Is there a complete gap above band 4 of a square lattice with plane group p4?

An atom in the infinite continuum has H = −∇² + V with

V = 3 (cos 2x + cos 2y) + 3 [cos(2x + y) + cos(x − 2y)] − 2 [cos(2x − y) + cos(x + 2y)].

Lengths are in units of a/2π and energies of (2πħ/a)²/2m, for a square of side a. Reciprocal vectors G = (h, j) have integer entries, and |G|² = h² + j². Bound Δ = min E₅(k) − max E₄(k), over the whole Brillouin zone of the primitive cell.

Bounds are rounded outwards (lower ones down, upper ones up), and squared distances are rounded up. Percentages and bounds on Δ come from the printed numbers, unless marked “before rounding” or “by slope”.

Term by term V ≥ −(3×2 + 3×2 + 2×2) = −16, and subdividing the cell proves V ≥ v = −10.9. Treated as separate oscillators (uncertified), the wells give Δ ≈ 6.3.

well at (in units of π) | per primitive cell | V | curvatures κ | quanta √(2κ) | lowest level
(0.35, 0.62) | 4 | −10.9 | 20.1, 30.4 | 6.34, 7.80 | −3.8

Symmetry and time reversal leave 1/4 of the zone, a triangle with corners Γ = (0, 0), M = (1/2, 1/2) and M′ = (1/2, −1/2), where |k|² ≤ 1/2. Plane waves up to a cutoff give upper bounds. On the rest H(k) ≥ d(G) = (|G| − |k|max)² − 10.9. If every d exceeds 0.5, subtracting Σ V|G⟩⟨G|V/(d − 0.5) over them (Schur) gives a lower matrix, whose levels below 0.5 are lower bounds at every k. Where a coarse search puts the edges, the two matrices give:

G² up to | waves | least d | E₄ at Γ | E₅ at Γ
2 | 9 | (√4 − 0.707)² − 10.9 ≈ −9.2 | ≤ 0.01, no lower bound | ≤ 2.41, no lower bound
5 | 21 | (√8 − 0.707)² − 10.9 ≈ −6.4 | ≤ −3.03, no lower bound | ≤ 1.58, no lower bound
13 | 45 | (√16 − 0.707)² − 10.9 ≈ −0.1 | ≤ −4.23, no lower bound | ≤ 0.35, no lower bound
29 | 97 | (√32 − 0.707)² − 10.9 ≈ 13.6 | [−4.434, −4.414] | [0.1714, 0.1798]
53 | 177 | (√58 − 0.707)² − 10.9 ≈ 36.8 | [−4.42151, −4.42144] | [0.17569, 0.17572]

With 177 waves, the symmetry points and corners show that Δ ≤ 0.18 + 4.43 = 4.61:

k | levels for V = 0 | lower bands, roughly | E₄ | E₅
Γ | 0, 1 (×4) | −4.5, −4.5, −4.5 | [−4.43, −4.42] | [0.17, 0.18]
X = (1/2, 0) | 1/4 (×2), 5/4 (×4) | −4.5, −4.5, −4.4 | [−4.44, −4.43] | [0.30, 0.31]
M | 1/2 (×4), 5/2 (×8) | −4.5, −4.5, −4.5 | [−4.45, −4.44] | [0.42, 0.43]

In between, use that H(k) − |k|² is affine in k. Cut the domain into six cells and freeze the four lowest states of each centre. Their top Ritz value is at least E₄ and convex in k, so the corners prove E₄ ≤ −4.35:

corners | top Ritz value there
Γ, (1/4, 0), (1/4, −1/4) | −4.38, −4.40, −4.39
Γ, (1/4, 1/4), (1/4, 0) | −4.38, −4.39, −4.40
(1/4, −1/4), (1/2, 0), M′ | −4.39, −4.35, −4.36
(1/4, 0), (1/4, 1/4), (1/2, 0) | −4.40, −4.39, −4.39
(1/4, 0), (1/2, 0), (1/4, −1/4) | −4.41, −4.39, −4.39
(1/4, 1/4), M, (1/2, 0) | −4.39, −4.36, −4.35

For E₅, cut the domain afresh, and in each cell add to the lower matrix a large multiple of the projector on the centre's four lowest states. That has rank four, so the least eigenvalue μ is still at most E₅. For any point c, μ − |k − c|² is concave in k, so its least value at the corners bounds the whole cell. With rounded entries this gives E₅ ≥ 0.14:

corners | μ there | c | squared distance to c | least difference
Γ, (1/4, 0), (1/4, −1/4) | 0.15, 0.20, 0.23 | (0.04, −0.04) | 0.01, 0.05, 0.09 | 0.14
Γ, (1/4, 1/4), (1/4, 0) | 0.15, 0.23, 0.20 | (0.04, 0.04) | 0.01, 0.09, 0.05 | 0.14
(1/4, −1/4), (1/2, 0), M′ | 0.24, 0.25, 0.37 | (0.36, −0.14) | 0.03, 0.04, 0.15 | 0.21
(1/4, 0), (1/4, 1/4), (1/2, 0) | 0.20, 0.23, 0.28 | (0.25, 0.06) | 0.01, 0.04, 0.07 | 0.19
(1/4, 0), (1/2, 0), (1/4, −1/4) | 0.20, 0.28, 0.23 | (0.25, −0.06) | 0.01, 0.07, 0.04 | 0.19
(1/4, 1/4), M, (1/2, 0) | 0.24, 0.38, 0.25 | (0.36, 0.14) | 0.03, 0.15, 0.04 | 0.21

Conversely, E₄ ≥ −4.42151 at Γ and E₅ ≤ 0.17572 there too, so Δ ≤ 4.59723. The slack is the distance to that, as a share of its size. Now bisect the worst cell repeatedly, each half keeping its parent's bound if that is better. Here the corner values and distances aren't rounded. For comparison, the last column uses only that √(E + 10.9) has slope at most 1 in k, with at least as many cells.

cells | max E₄ ≤ | min E₅ ≥ | Δ ≥ | slack | time | Δ ≥, by slope
1 + 1 | −4.14 | −0.05 | 4.09 | 11% | 24 ms | −1.54
6 + 6 | −4.354 | 0.152 | 4.506 | 2.0% | 0.2 s | 1.64
24 + 24 | −4.410 | 0.175 | 4.585 | 0.27% | 0.7 s | 3.16
100 + 24 | −4.42085 | 0.17565 | 4.59650 | 0.016% | 1.3 s | 3.93

So 4.59650 ≤ Δ ≤ 4.59723, and the gap is complete. Before rounding, the cutoff's uncertainty in the two levels behind the upper bound makes up 11% of this interval. Discarding the cells whose bounds rule them out puts the minimum within 0.016 of Γ, up to symmetry. The oscillator estimate is about 1.4 times the gap.

The same proof at other depths gives:

V scaled by | max E₄ | min E₅ | Δ
0.25 | [0.47, 0.49] | [1.24, 1.25] | [0.75, 0.78]
0.5 | [−0.97, −0.95] | [1.20, 1.21] | [2.15, 2.18]
0.75 | [−2.63, −2.61] | [0.85, 0.86] | [3.46, 3.49]
1 | [−4.42151, −4.42085] | [0.17565, 0.17572] | [4.59650, 4.59723]